An electron in a layer with image forces and a magnetic field: Temple and Lehmann bounds

In effective atomic units, H = −½ d²/dz² − 0.25/z + 8(z − 0.25)² acts in the 1D continuum region 0 < z < 1, with ψ = 0 on both walls. The 1/z term is the attraction to an image charge. A magnetic field B = 4 lies in the plane of the walls, and the momentum along them centres its parabola at z = 0.25. Enclose E, the lowest level.

Bounds, including intermediate ones, are rounded outwards (lower ones down, upper ones up). Gaps and percentages come from the printed numbers.

If E < ρ ≤ E₂, the second level, then (H − E)(H − ρ) ≥ 0. That gives Temple's E ≥ ⟨H⟩ − variance/(ρ − ⟨H⟩) whenever ⟨H⟩ < ρ. The terms 0.5 − 4z + 8z² are at least 0. Removing the wall at z = 1 lowers every level, to the Coulomb level n = 2, so E₂ ≥ −0.25²/(2·2²) ≥ −0.007813. A share 0.04 of the kinetic energy holds −0.25/z above its level n = 1, −0.03125/0.04. The other 0.96 sees the empty cavity, whose second level exceeds 19.73, so E₂ ≥ 0.96·19.73 − 0.03125/0.04 ≥ 18.15. The tangent 0.25/z ≤ (3/32)/z² + 1/6 turns the empty cavity's Bessel order 1/2 into 1/4. That function's second positive zero exceeds 5.906, so E₂ ≥ 5.906²/2 − 1/6 ≥ 17.27. Rounding down, take ρ = 18.

Put z = x and write ψ = f(x). On 0 < x < 1,
  Hf = [−2x f″ − (1 − 2x + 16x² − 32x³)f]/(4x).
The measure is dx, and f needs f(0) = 0 and f(1) = 0. The first three basis functions are
  f₁ = x − x²,  Hf₁ = 3/4 + (3/4)x − (9/2)x² + 12x³ − 8x⁴
  f₂ = x² − x³,  Hf₂ = −1 + (11/4)x + (3/4)x² − (9/2)x³ + 12x⁴ − 8x⁵
  f₃ = x³ − x⁴,  Hf₃ = −3x + (23/4)x² + (3/4)x³ − (9/2)x⁴ + 12x⁵ − 8x⁶
i, j | ⟨fᵢ, fⱼ⟩ | ⟨fᵢ, Hfⱼ⟩ | ⟨Hfᵢ, Hfⱼ⟩
1, 1 | 1/30 | 289/1680 | 551/504
1, 2 | 1/60 | 13/140 | 1717/2240
2, 2 | 1/105 | 379/5040 | 15437/12320
1, 3 | 1/105 | 59/1008 | 9211/12320
2, 3 | 1/168 | 41/720 | 91327/73920
3, 3 | 1/252 | 1789/36960 | 2047211/1441440

Alone, f₁ has ⟨H⟩ = 289/56 ≈ 5.1607 and variance 6.165. Subtracting 6.165/12.84 ≈ 0.4801 gives E ≥ 4.680.
The 2×2 secular equation 336ε² − 8888ε + 36523 = 0 has roots 5.0879 and 21.365 (rounded up), so E ≤ 5.0879. Lehmann's vector, which maximizes the Temple bound, is near
  f = 4f₁ − f₂ = 4x − 5x² + x³,
  Hf = 4 + (1/4)x − (75/4)x² + (105/2)x³ − 44x⁴ + 8x⁵,
with ⟨H⟩ = 10507/2064 ≈ 5.0906 and variance 4.885. Subtracting 4.885/12.91 ≈ 0.3784 gives E ≥ 4.712.
The 3×3 secular equation ε³ − 77.63258ε² + 1457.042ε − 5485.756 ≈ 0 has roots 5.0217, 21.284 and 51.328 (rounded up), so E ≤ 5.0217. Lehmann's vector is near
  f = 6f₁ + 5f₂ − 6f₃ = 6x − x² − 11x³ + 6x⁴,
  Hf = −1/2 + (145/4)x − (231/4)x² + 45x³ + 39x⁴ − 112x⁵ + 48x⁶,
with ⟨H⟩ = 429983/85272 ≈ 5.04249 and variance 0.4773. Subtracting 0.4773/12.96 ≈ 0.03683 gives E ≥ 5.0056.

More polynomials close the gap, which is given relative to Δ = E₂ − E ≈ 15.0:
functions | Ritz upper | Temple with Ritz's vector | Lehmann lower | gap/Δ | seconds
1 | 5.17 | 4.68 | 4.68 | 0.033 | 0.001
2 | 5.09 | 4.70 | 4.71 | 0.025 | 0.002
3 | 5.022 | 4.973 | 5.006 | 0.0011 | 0.003
4 | 5.0184 | 5.0088 | 5.0139 | 3.0e-4 | 0.004
6 | 5.017994 | 5.017964 | 5.017981 | 8.7e-7 | 0.007
8 | 5.017993358 | 5.017993297 | 5.017993335 | 1.5e-9 | 0.01

The lower bound that each floor gives, with three functions (the last is min Hψ/ψ for a polynomial with one node):
floor | ρ | Lehmann
free atom | −0.007813 | no bound
shared kinetic energy | 18.15 | 5.0073
inverse-square tangent | 17.27 | 5.0045
local energy | 20 | 5.0127
At ρ = 18, raising the lower bound from 5.006 to 5.017993335 closes 75% of the 3-function gap.

The lowest level of H + gz is concave in g, with slope ⟨z⟩. Local-energy bounds put it above 5.065555 at g = 0.1, above 4.970388 at g = −0.1 and below 5.017994 at g = 0. The two chords give 0.47561 ≤ ⟨z⟩ ≤ 0.47606.